Zero-point isotope shift between ¹²C³²S and ¹³C³²S

The ³Π state of ¹²C³²S, not rotating and with electron spin ignored, is modelled in cm⁻¹ on the whole line by

H = −8.5204 d²/dx² + V, V = 38420y² + 1100y³ − 500y⁴ − 800y⁵, y = 1 − e⁻ˣ < 1.

Here x = 2.1(r − 1.568) for a bond length r in Å, and the reduced mass 8.72519 u gives the kinetic coefficient K = 8.5204. V was fitted to B3LYP/def2-TZVPP energies from 1.37 to 1.92 Å (rms error 2 cm⁻¹ about its unrounded minimum) and made to keep a single well outside that range; the rounded numbers define H.

For ¹³C³²S (reduced mass 9.24381 u) V is the same and K = 8.04237. With E(K) the lowest eigenvalue, bound Δ = E(8.5204) − E(8.04237), and the rms spread of r in ¹²C³²S. All claims are about this model, not about experiment.

Bounds, including derived ones and any figure marked "at least", are rounded outwards (lower ones down, upper ones up). Percentages of Δ come from the printed bounds, and ⟨V⟩ is the printed upper bound less the kinetic energy.

Sturm's theorem gives V ≥ 37634(y + 0.00032)² − 0.19, a Morse curve, so at each K used below

E(K) ≥ 1.00032√(37634K) − K/4 − 0.19.

This is 564.12 for ¹²C³²S and 548.12 for ¹³C³²S. The state exp(−px − be⁻ˣ) has kinetic energy Kp/2. For ¹²C³²S, p = 66.62 and b = 67.1 give 283.81452 and ⟨V⟩ ≈ 286.17992, so E ≤ 569.99444, with energy variance 2.875. For ¹³C³²S, p = 68.62 and b = 69.1 give 275.93371 and ⟨V⟩ ≈ 277.89987, so E ≤ 553.83358, with energy variance 2.691. From V ≥ 37600y², the next levels are at least 1678 and 1631. Temple's inequality subtracts 2.875/1108.0 and 2.691/1077.2, leaving the lower bounds 569.99184 and 553.83107.

Subtracting gives 10 ≤ Δ ≤ 22 with the Morse bound. But H is linear in K, so E(K) is concave, and the slope Δ/0.47803 lies between those of chords reaching a distance h further out on either side, to fictitious masses. Errors in E are then multiplied by 0.47803/h, while curvature costs more as h grows. With h = 4, the Morse formula gives E(12.5204) ≥ 683.33 and E(4.04237) ≥ 388.96, so

(683.33 − 569.99444)/4 ≤ Δ/0.47803 ≤ (553.83358 − 388.96)/4, or 13.5 ≤ Δ ≤ 19.8.

The table repeats this with three grades of bound on E, each also calculated at the fictitious masses. The last multiplies the trial state by a sextic in y (4 ms per mass), which gives [569.993580, 569.993581] and [553.832793, 553.832794] for the two real ones.

Δ from | Morse | Temple | Temple, 7 functions
subtraction | [10, 22] | [16.1582, 16.1634] | [16.160786, 16.160788]
h = 4 | [13.5, 19.8] | [14.3, 19.3] | [14.3, 19.3]
h = 1 | [12.5, 19.6] | [15.4, 17.0] | [15.4, 17.0]
h = 0.3 | [6, 26] | [15.78, 16.57] | [15.79, 16.56]
h = 0.08 | [−20, 51] | [15.87, 16.46] | [15.89, 16.45]
h = 0.02 | [−125, 153] | [15.85, 16.48] | [15.91, 16.41]

With the Morse bound, chords at h = 4 narrow the width from 74% of Δ to 39%. With Temple's, subtraction (0.032% of Δ) beats the best chords (3.7%, at h = 0.08). With 7 functions, subtraction (1.2×10⁻⁵% of Δ) beats the best chords (3.1%, at h = 0.02). The table's best ends give 16.160786 ≤ Δ ≤ 16.160788 cm⁻¹. The harmonic rule √38420·(√8.5204 − √8.04237) = 16.28162 is too high by at least 0.12; less the Morse term 0.47803/4 it is 16.16211, too high by at least 0.0013.

The slope dE/dK is ⟨−d²/dx²⟩. Chords to K = 8.5204 ± 0.009, with 11 functions, put it between 33.3135 and 33.3314, so Heisenberg's inequality gives Var x ≥ 1/(4·33.3314). In the other direction, the sum rule Σₙ(Eₙ − E₀)|x₀ₙ|² = 8.5204 gives Var x ≤ 8.5204/(E₁ − E₀). From V ≥ 37700(y + 0.002)² − 8, E₂ ≥ 2778, and Lehmann's method with 10 functions proves E₁ − E₀ ≥ 1127.61. Dividing by the scale 2.1 Å⁻¹, the rms spread of r in ¹²C³²S lies in [4.124, 4.140] pm. A grid solution has 4.132 pm, with 0.72% of the sum rule beyond n = 1 (both uncertified). The harmonic value 4.1090 pm is too low by at least 0.014 pm.

Gaps and ratios use the printed bounds unless stated. Intermediate decimals and uncertified values are each rounded from full precision.